Confining the equilibrium size of ¹A₁ in two electrons on charges 1, 3/2 and 1 (isosceles triangle with apex angle 90°)

Two electrons move in the continuum around fixed point charges: X(1) and X(3) are each a distance R from X(2), at an angle of 90°. In atomic units Ĥ = h₁ + h₂ + 1/r₁₂ + C/R, with h = −∇²/2 − 1/r_X(1) − (3/2)/r_X(2) − 1/r_X(3). Here C/R is the centres' exact repulsion, so C is 2·(3/2)/1 + 1/1.414 ≈ 3.707. The point group is C2v, with X(1) at (0, 0.71, −0.30)R, X(2) at (0, 0, 0.40)R and X(3) at (0, −0.71, −0.30)R. E(R) is the lowest level in ¹A₁ (totally symmetric). Where is its minimum, with the shape held fixed?

Bounds are rounded outwards (lower ones down, upper ones up), C is rounded down in the bound for small R, and each chord's constant term comes from its rounded slope. Gaps and percentages come from the printed numbers, and the gaps are rounded up.

At each size, h is replaced by certified lower bounds on its levels, and 1/r₁₂ by the smaller (Q r₁₂ Q)⁻¹ on a set Q of orbital pairs. That is Bazley's lower bound on E, and it also gives a ρ below the next level. A normalized ψ of K correlated Gaussians gives the upper bound λ, with residual r = (Ĥ − λ)ψ. For a shift c that makes Ĥ + c positive, (Ĥ − E)(Ĥ − ρ)/(Ĥ + c) ≥ 0. This weighted form of Temple's inequality puts E within the gap μ(ρ + c)/(ρ − λ) of λ, for a certified μ ≥ ⟨r|(Ĥ + c)⁻¹|r⟩, rounded up far enough to cover the rounding of λ. An uncertified scan with a small basis locates the well and guides the choice of sizes. At R = 1.7, where ρ = −0.974 and c = 6.02:

K | λ | weighted gap
8 | −1.748 | 0.0221·5.046/0.774 ≤ 0.145
16 | −1.7564 | 0.00460·5.046/0.7824 ≤ 0.0297
32 | −1.75811 | 0.000751·5.046/0.78411 ≤ 0.00484
64 | −1.758414 | 8.60×10⁻⁵·5.046/0.784414 ≤ 0.000554
128 | −1.7584429 | 8.28×10⁻⁶·5.046/0.7844429 ≤ 0.0000533
256 | −1.75844552 | 1.19×10⁻⁶·5.046/0.78444552 ≤ 0.00000766

The well's lowest upper bound is U = −1.75844552, at R = 1.7. Other sizes, each with its own c, can do with fewer Gaussians where they lie well above that:

R | Bazley | ρ | K | λ | weighted gap | best lower bound L | seconds
0.6 | −0.4763 | 1.456 | 8 | −0.4133 | 0.0202·7.878/1.8693 ≤ 0.0852 | −0.4763 | 7.3
1.2 | −1.7094 | −0.537 | 32 | −1.66908 | 0.000694·5.574/1.13208 ≤ 0.00342 | −1.67250 | 8.8
1.52 | −1.7845 | −0.858 | 64 | −1.750677 | 8.24×10⁻⁵·5.104/0.892677 ≤ 0.000472 | −1.751149 | 12
1.64 | −1.7896 | −0.938 | 128 | −1.7576262 | 9.13×10⁻⁶·5.002/0.8196262 ≤ 0.0000558 | −1.7576820 | 23
1.682 | −1.7902 | −0.964 | 256 | −1.75835399 | 1.14×10⁻⁶·5.033/0.79435399 ≤ 0.00000723 | −1.75836122 | 71
1.695 | −1.7903 | −0.970 | 256 | −1.75843246 | 1.23×10⁻⁶·5.043/0.78843246 ≤ 0.00000787 | −1.75844033 | 76
1.7 | −1.7902 | −0.974 | 256 | −1.75844552 | 1.19×10⁻⁶·5.046/0.78444552 ≤ 0.00000766 | −1.75845318 | 69
1.715 | −1.7904 | −0.982 | 256 | −1.75842960 | 1.18×10⁻⁶·5.057/0.77642960 ≤ 0.00000769 | −1.75843729 | 70
1.73 | −1.7898 | −0.990 | 256 | −1.75833431 | 1.12×10⁻⁶·5.068/0.76833431 ≤ 0.00000739 | −1.75834170 | 76
1.78 | −1.7886 | −1.016 | 128 | −1.7574899 | 8.63×10⁻⁶·5.102/0.7414899 ≤ 0.0000594 | −1.7575493 | 26
1.92 | −1.7815 | −1.079 | 64 | −1.751696 | 8.92×10⁻⁵·4.991/0.672696 ≤ 0.000662 | −1.752358 | 12
2.3 | −1.7518 | −1.204 | 64 | −1.722862 | 9.48×10⁻⁵·4.985/0.518862 ≤ 0.000911 | −1.723773 | 10
3.4 | −1.6645 | −1.406 | 64 | −1.63462 | 8.95×10⁻⁵·5.104/0.22862 ≤ 0.00200 | −1.63662 | 11
6 | −1.5739 | −1.538 | 16 | −1.550 | 0.00594·5.245/0.012 ≤ 2.597 | −1.5739 | 6.6
11 | −1.5843 | −1.545 | 8 | −1.5745 | 0.00983·5.718/0.0295 ≤ 1.9054 | −1.5843 | 6.4

Scaling lengths by R turns R²Ĥ into a kinetic energy plus R times a fixed potential, so R²E is concave and lies above its chords. Between sizes a and b, R²(E − U) is therefore at least its own chord less |U|(R − a)(b − R). Give each size with L > U the reach w = R√((L − U)/|U|), rounded down. By Cauchy–Schwarz, E stays above U between two sizes whose reaches add up to more than the step between them:

R | L − U | w | w + next w, against the step
0.6 | 1.28214552 | 0.512 | 0.777 > 0.6
1.2 | 0.08594552 | 0.265 | 0.3629 > 0.32
1.52 | 0.00729652 | 0.0979 | 0.132 > 0.12
1.64 | 0.00076352 | 0.0341 | 0.0457 > 0.042
1.682 | 0.00008430 | 0.0116 | 0.01451 > 0.013
1.695 | 0.00000519 | 0.00291 | —
1.7 | −0.00000766 | no reach | —
1.715 | 0.00000823 | 0.00371 | 0.01691 > 0.015
1.73 | 0.00010382 | 0.0132 | 0.0533 > 0.05
1.78 | 0.00089622 | 0.0401 | 0.1521 > 0.14
1.92 | 0.00608752 | 0.112 | 0.434 > 0.38
2.3 | 0.03467252 | 0.322 | 1.216 > 1.1
3.4 | 0.12182552 | 0.894 | 2.834 > 2.6
6 | 0.18454552 | 1.94 | 5.4 > 5
11 | 0.17414552 | 3.46 | —

For small R, uniting the centres and dropping the electrons' repulsion (1s², charge 7/2) gives E ≥ −12.25 + 3.7071/R, which is at least 0.10 up to R = 0.3. Its reach there is 0.308, and 0.82 > 0.3 joins it to R = 0.6. Over R ≤ 11, then, E is lowest between R = 1.695 and 1.715 (±0.59%), which proves a local minimum. The chords there, rounded down to R²E ≥ 5.07953510 − 5.97733223R and 5.12147350 − 6.00200188R, keep E above −1.7584533 and −1.7584796, so that minimum is in [−1.7584796, −1.75844552]. E is at least −1.5739 at R = 6 and down to −1.5745 or less at 11, so a barrier separates the well from the latter size. Scaling a trial function of kinetic energy T from its own size a gives E(R) ≤ T(a/R)² + (λ − T)(a/R). That is weakest between R = 6 and 11, where T = 1.5403 and 1.6194, and keeps E below −1.41 all the way. So the barrier is between 0.18454552 and 0.3484796 high. The minimum is between 0.13344552 and 0.1334796 below separated centres with one 1s electron on a charge 3/2 and one 1s electron on a charge 1 (−9/8 − 1/2 = −1.625), a depth known to ±0.013%. Other ways of breaking up, or of changing shape, may lie lower. Bazley's bounds alone first exceed U at R = 1.2 and 2.3, going outwards.